Relaxation rate of a birth–death process with division

A count n = 0, 1, 2, … rises by one at rate b(n) = 4 + n (inflow + division) and falls by one at rate d(n) = 0.1n(n + 6) (recombination with an excess partner). Bound the generator's gap Δ, with no cut-off on n.

Bounds are rounded outwards (lower ones down, upper ones up), and the constant B in Hardy's inequality is rounded up. Percentages come from the printed bounds.

For any observable f, the differences f(n+1) − f(n) decay under a tridiagonal matrix whose row n is −d(n), a(n) = b(n) + d(n+1), −b(n+1). Constants drop out, so its lowest level is Δ. A positive trial vector with successive ratios v(n) gives Chen's Barta-type bound Δ ≥ inf κ(n), κ = a(n) − d(n)/v(n−1) − b(n+1)v(n).
With v = 1, κ = 0.2n − 0.3, and runs −0.3, −0.1, 0.1, 0.3, 0.5, 0.7, …. Its least value is at n = 0, and gives no bound.

From π(n+1)/π(n) = b(n)/d(n+1), the equilibrium π runs 0.00095, 0.0054, 0.017, 0.038, 0.066, 0.096, 0.119, 0.131, 0.129, 0.115, 0.093, 0.070, 0.048, 0.031, 0.019, 0.011, 0.0059, 0.0030, …, with median 8. Hardy's inequality gives Δ ≥ 1/(4B), where B is the largest product of a tail's probability and the resistance Σ1/(πb) between it and the median. From the unrounded π, the largest on each side are 0.222 × 2.69 for n ≤ 5 and 0.191 × 2.09 for n ≥ 11. So Δ ≥ 1/(4 × 0.598) ≥ 0.418.

To force κ ≥ x, take p(n) = b(n+1)v(n) from the pivots p(n) = a(n) − x − b(n)d(n)/p(n−1):
n | b | d | a | p at x = 1.14, rounded down | at 1.16, up
0 | 4 | 0 | 4.7 | 3.56 | 3.54
1 | 5 | 0.7 | 6.6 | 4.476 | 4.452
2 | 6 | 1.6 | 8.7 | 5.415 | 5.384
3 | 7 | 2.7 | 11 | 6.369 | 6.33
4 | 8 | 4 | 13.5 | 7.335 | 7.285
5 | 9 | 5.5 | 16.2 | 8.311 | 8.246
6 | 10 | 7.2 | 19.1 | 9.296 | 9.209
7 | 11 | 9.1 | 22.2 | 10.29 | 10.18
8 | 12 | 11.2 | 25.5 | 11.29 | 11.14
9 | 13 | 13.5 | 29 | 12.31 | 12.09
10 | 14 | 16 | 32.7 | 13.36 | 13.02
11 | 15 | 18.7 | 36.6 | 14.46 | 13.9
12 | 16 | 21.6 | 40.7 | 15.65 | 14.68
13 | 17 | 24.7 | 45 | 17.02 | 15.24
14 | 18 | 28 | 49.5 | 18.74 | 15.27
15 | 19 | 31.5 | 54.2 | 21.12 | 13.85
16 | 20 | 35.2 | 59.1 | – | 7.11
17 | 21 | 39.1 | 64.2 | – | −52.44
As p(15) ≥ b(16), continue with v = 1. Then κ(16 + j) − 1.14 ≥ 0.2j + 1.76 ≥ 0, so Δ ≥ 1.14. The pivot −52.44 shows that a finite block has a level at or below 1.16, so Δ ≤ 1.16.

The same two tests, with x optimized:
pivots kept | tail v | Δ ≥ | Δ ≤ | width over the best upper bound | seconds
4 | 1 | 0.211 | 2.54 | 202% | 0.03
7 | 1 | 0.658 | 1.82 | 101% | 0.02
11 | 1 | 1.04 | 1.35 | 27% | 0.02
14 | 1 | 1.131 | 1.205 | 6.4% | 0.02
18 | 1 | 1.14950 | 1.1550 | 0.48% | 0.02
21 | 1 | 1.15037 | 1.15085 | 0.042% | 0.03
25 | 1 | 1.15043 | 1.15045 | 0.0017% | 0.03

So 1.15043 ≤ Δ ≤ 1.15045, a width of 0.0017% of the upper bound. Hardy reaches 36% of that bound. The test function n has ⟨b⟩/Var n ≈ 11.9/9.20, about 1.12 times that bound (uncertified).